5 bosons with Coulomb and linear forces in 2D

In the 2D continuum (ħ = 1), 5 bosons have H = Σ pᵢ²/2 + Σ (−1/rᵢⱼ + 2rᵢⱼ), with 10 pairs. Bound the lowest energy E at zero total momentum.

Final and intermediate bounds are rounded outwards (lower ones down, upper ones up), with their coefficients rounded in the safe direction. Gaps come from the printed numbers.

1. Hall and Post's identity. At zero total momentum Σ pᵢ² = Σ (pᵢ − pⱼ)²/5, so H is 2/5 of a sum over pairs of h = −∇² − 5/(2r) + 5r.

2. A Coulomb envelope. Positive powers of r are convex in 1/r, so they lie above their tangents, and −∇² − g/r ≥ −g²/(2ℓ + 1)² at angular momentum ℓ.
Touching at r = 0.2, h ≥ −∇² + 2 − 2.7/r ≥ 2 − 2.7²/1 = −5.29.
So E ≥ 4(−5.29) = −21.16.

3. Local energies. If φu > 0 and Q = r(h − ε)(φu)/φ ≥ 0, then h ≥ ε at that angular momentum, by Barta's inequality. The polynomial u is the series solution of Q = 0, cut off and rounded down.
ε = −4.62, φ = exp(−3.5r): Q = −ru″ − (1 − 7r)u′ + (1 − 7.63r + 5r²)u.
Then u = 1 + r gives Q ≥ 0.37r − 2.63r² + 5r³ ≥ 0, as 2.63² ≤ 4·0.37·5.
ε = −4.47, φ = exp(−4.2r): Q = −ru″ − (1 − 8.4r)u′ + (1.7 − 13.17r + 5r²)u.
Then u = 1 + 1.7r + r² gives Q ≥ 1.11r² − 4.67r³ + 5r⁴ ≥ 0, as 4.67² ≤ 4·1.11·5.
The first polynomial gives E ≥ 4(−4.62) = −18.48, and the last E ≥ 4(−4.47) = −17.88.

4. A trial state. With all 5 in exp(−r²/2), the relative motion has the oscillator energy 4, half of it kinetic, and Σ⟨1/rᵢⱼ⟩ = 10·√(π/2) ≥ 12.533 and Σ⟨rᵢⱼ⟩ = 10·√(π/2) ≤ 12.534.

5. The upper bound. Stretching that state by t gives ⟨H⟩ ≤ 2/t² − 12.533/t + 25.068t. At t = 0.28, E ≤ −12.23.

Result: −17.88 ≤ E ≤ −12.23. Relative to the trial state's kinetic energy, 2/0.28² ≈ 25.5, the gaps are 35.0% (Coulomb envelope), 24.5% (first polynomial) and 22.2% (last polynomial). The pair's numerical solution, which guided each ε, would give −17.66 (uncertified).

Second case. 5 bosons have H = Σ pᵢ²/2 + Σ (−1/rᵢⱼ + 5rᵢⱼ), with 10 pairs.

1. Hall and Post's identity. At zero total momentum Σ pᵢ² = Σ (pᵢ − pⱼ)²/5, so H is 2/5 of a sum over pairs of h = −∇² − 5/(2r) + 25r/2.

2. A Coulomb envelope.
Touching at r = 0.17, h ≥ −∇² + 4.25 − 2.86125/r ≥ 4.25 − 2.86125²/1 ≥ −3.937.
So E ≥ 4(−3.937) ≥ −15.75.

3. Local energies.
ε = −2.5, φ = exp(−4.1r): Q = −ru″ − (1 − 8.2r)u′ + (1.6 − 14.31r + 12.5r²)u.
Then u = 1 + 1.6r gives Q ≥ 1.37r − 10.4r² + 20r³ ≥ 0, as 10.4² ≤ 4·1.37·20.
ε = −2.17, φ = exp(−5r): Q = −ru″ − (1 − 10r)u′ + (2.5 − 22.83r + 12.5r²)u.
Then u = 1 + 2.5r + 2.1r² gives Q ≥ 0.02r + 2.67r² − 16.7r³ + 26.2r⁴ ≥ 0, as 16.7² ≤ 4·2.67·26.2.
ε = −2.08, φ = exp(−5.8r): Q = −ru″ − (1 − 11.6r)u′ + (3.3 − 31.56r + 12.5r²)u.
Then u = 1 + 3.3r + 4.40r² + 2.77r³ gives Q ≥ 0.01r + 0.022r² + 7.923r³ − 32.43r⁴ + 34.62r⁵ ≥ 0, as 32.43² ≤ 4·7.923·34.62.
The first polynomial gives E ≥ 4(−2.5) = −10, and the last E ≥ 4(−2.08) = −8.32.

4. A trial state. As in the last case.

5. The upper bound. Stretching that state by t gives ⟨H⟩ ≤ 2/t² − 12.533/t + 62.67t. At t = 0.245, E ≤ −2.48.

Result: −8.32 ≤ E ≤ −2.48. Relative to the trial state's kinetic energy, 2/0.245² ≈ 33.3, the gaps are 39.8% (Coulomb envelope), 22.6% (first polynomial) and 17.5% (last polynomial). The pair's numerical solution would give −8.04 (uncertified).

Third case. 5 bosons have H = Σ pᵢ²/2 + Σ (−1/rᵢⱼ + 12rᵢⱼ), with 10 pairs.

1. Hall and Post's identity. At zero total momentum Σ pᵢ² = Σ (pᵢ − pⱼ)²/5, so H is 2/5 of a sum over pairs of h = −∇² − 5/(2r) + 30r.

2. A Coulomb envelope.
Touching at r = 0.16, h ≥ −∇² + 9.6 − 3.268/r ≥ 9.6 − 3.268²/1 ≥ −1.080.
So E ≥ 4(−1.080) = −4.32.

3. Local energies.
ε = 1.6, φ = exp(−5r): Q = −ru″ − (1 − 10r)u′ + (2.5 − 26.6r + 30r²)u.
Then u = 1 + 2.5r gives Q ≥ 4.65r − 36.5r² + 75r³ ≥ 0, as 36.5² ≤ 4·4.65·75.
ε = 2.4, φ = exp(−6.1r): Q = −ru″ − (1 − 12.2r)u′ + (3.6 − 39.61r + 30r²)u.
Then u = 1 + 3.6r + 4.3r² gives Q ≥ 0.07r + 7.80r² − 62.4r³ + 129r⁴ ≥ 0, as 62.4² ≤ 4·7.80·129.
ε = 2.68, φ = exp(−7.2r): Q = −ru″ − (1 − 14.4r)u′ + (4.7 − 54.52r + 30r²)u.
Then u = 1 + 4.7r + 8.8r² + 7.6r³ gives Q ≥ 0.05r + 0.156r² + 25.2r³ − 151r⁴ + 228r⁵ ≥ 0, as 151² ≤ 4·25.2·228.
ε = 2.78, φ = exp(−8r): Q = −ru″ − (1 − 16r)u′ + (5.5 − 66.78r + 30r²)u.
Then u = 1 + 5.5r + 12.86r² + 16.10r³ + 10.47r⁴ gives Q ≥ 0.03r + 0.06r² + 0.0392r³ + 38.307r⁴ − 216.19r⁵ + 314.1r⁶ ≥ 0, as 216.19² ≤ 4·38.307·314.1.
The first polynomial gives E ≥ 4·1.6 = 6.4, and the last E ≥ 4·2.78 = 11.12.

4. A trial state. As in the last case.

5. The upper bound. Stretching that state by t gives ⟨H⟩ ≤ 2/t² − 12.533/t + 150.41t. At t = 0.21, E ≤ 17.26.

Result: 11.12 ≤ E ≤ 17.26. Relative to the trial state's kinetic energy, 2/0.21² ≈ 45.4, the gaps are 47.5% (Coulomb envelope), 23.9% (first polynomial) and 13.5% (last polynomial). The pair's numerical solution would give 11.42 (uncertified).